Stretching zero-point energy of difluoroketene

Consider the 4 bonds of difluoroketene (SMILES O=C=C(F)F), leaving out all other motion: 1 and 2 are C–F (1.327 Å, a = 2.1 Å⁻¹); 3 is C–C (1.324 Å, a = 1.85 Å⁻¹); 4 is C–O (1.172 Å, a = 2.29 Å⁻¹). With Δrᵢ a bond's extension and aᵢ its Morse parameter, let xᵢ = aᵢΔrᵢ ∈ ℝ, pᵢ = −i∂/∂xᵢ and yᵢ = 1 − exp(−xᵢ). Wilson's kinetic matrix and B3LYP/def2-SVP force constants, rounded and without couplings under 0.4%, give symmetric matrices g and f. In cm⁻¹, H = p·gp + y·fy, with

p·gp = 10.1(p₁² + p₂²) + 9.62p₃² + 12.9p₄² − 5.1p₁p₂ − 5.9(p₁p₃ + p₂p₃) − 12p₃p₄,
y·fy = 41100(y₁² + y₂²) + 75900y₃² + 77600y₄² + 7300y₁y₂ + 4900(y₁y₃ + y₂y₃) + 4600(y₁y₄ + y₂y₄) + 5700y₃y₄.

Bound its lowest eigenvalue E. All claims are about this model, not about experiment.

Bounds, including any figure marked "at least", are rounded outwards (lower ones down, upper ones up); within lower bounds, ε and d·η/2 are rounded up, while the full N is shrunk slightly. The percentages below come from the printed numbers.

Uncoupled, each bond would be a Morse oscillator with energy √(gᵢᵢfᵢᵢ) − gᵢᵢ/4, in all 2·641.765 + 852.088 + 997.295 = 3132.913. Since |2gᵢⱼpᵢpⱼ| ≤ ε(gᵢᵢpᵢ² + gⱼⱼpⱼ²) for ε = |gᵢⱼ|/√(gᵢᵢgⱼⱼ), and likewise for f, paying for the cross terms leaves the shares (0.447, 0.447, −0.139, 0.461) of the gᵢᵢ and (0.826, 0.826, 0.874, 0.88) of the fᵢᵢ. With a share that is negative, this way of separating the bonds gives no useful bound.

Completing a square with any vector field F(x) gives p·gp ≥ div F − F·g⁻¹F. Take F = N(y − η) for a matrix N with diagonal d, so that div F = Σdᵢ(1 − yᵢ), and put η = f⁻¹d/2. What remains is a quadratic form, and

E ≥ tr N − d·η/2 whenever f − Nᵀg⁻¹N ⪰ 0.

For N = diag(396.5, 396.5, 331.8, 621.3) that matrix has the pivots 19200, 17400, 39600, 41.9, and E ≥ 1746.1 − 3.09. The choice N = √(gf) makes the matrix vanish. Its trace is half the sum of the harmonic frequencies 822.6, 1376.6, 1436.1, 2298.9, which before their rounding is at least 2967.06. It has d = (614.92, 614.92, 777.95, 959.29) and η = (0.00633, 0.00633, 0.00450, 0.00564), whose unrounded values give d·η/2 ≤ 8.36. A rounded version that passes the test exactly is N = [614.9, −73.37, −159.69, −21.95; −73.37, 614.9, −159.69, −21.95; −93.66, −93.66, 777.93, −262.4; −5.12, −5.12, −241.91, 959.27], which gives 2958.64.

From above, take the product of exp(−bᵢ(1 − mᵢ)xᵢ + bᵢyᵢ), with b = (63.79, 63.79, 88.82, 77.56) and means ⟨y⟩ = m = (0.00662, 0.00662, 0.00498, 0.00587). Its energy is 1562.44 (kinetic) + 1562.50 (variances) + 9.33 (m·fm). Ritz's method multiplies it by polynomials in y. Each distance below is to the best opposite bound, 2958.70 or 2959.18, relative to the anharmonic correction 8.36.

method | bound | distance | time
N diagonal | ≥ 1743.01 | 14500% | 20 ms
N on bonds that meet (12 entries) | ≥ 2946.5 | 152% | 20 ms
N full (16 entries) | ≥ 2958.70 | 5.7% | 5 ms
degree 0 (1 function) | ≤ 3134.3 | 2100% | 20 ms
degree 2 (15 functions) | ≤ 2983.8 | 300% | 30 ms
degree 4 (70 functions) | ≤ 2963.3 | 55% | 30 ms
degree 6 (210 functions) | ≤ 2960.0 | 16% | 50 ms
degree 8 (495 functions) | ≤ 2959.32 | 7.4% | 40 ms
degree 12 (1820 functions) | ≤ 2959.19 | 5.9% | 60 ms
degree 16 (4845 functions) | ≤ 2959.18 | 5.7% | 100 ms

So 2958.70 ≤ E ≤ 2959.18 for difluoroketene, and the uncoupled value is too high by at least 170.

Forcing some entries of N to zero, and maximizing its trace again, shows what the 4 kinds of pair with the largest |NᵢⱼNⱼᵢ| are worth; the loss is the fall in the lower bound. Couplings are relative to the geometric mean of the diagonal, and the correlation of the y's is the Ritz state's.

pairs | bonds | in g | in f | correlation | loss
(3,4) | C–C, C–O | −0.539 | 0.037 | −0.314 | 480
(1,3) (2,3) | C–F, C–C | −0.299 | 0.044 | −0.194 | 330
(1,2) | C–F, C–F | −0.252 | 0.089 | −0.192 | 130
(1,4) (2,4) | C–F, C–O | 0 | 0.041 | −0.040 | 12

Gaps and ratios use the printed bounds unless stated. Intermediate decimals and uncertified values are each rounded from full precision. The final lower bound is that of the full N, kept to eight decimals. The rounded N that is printed proves less.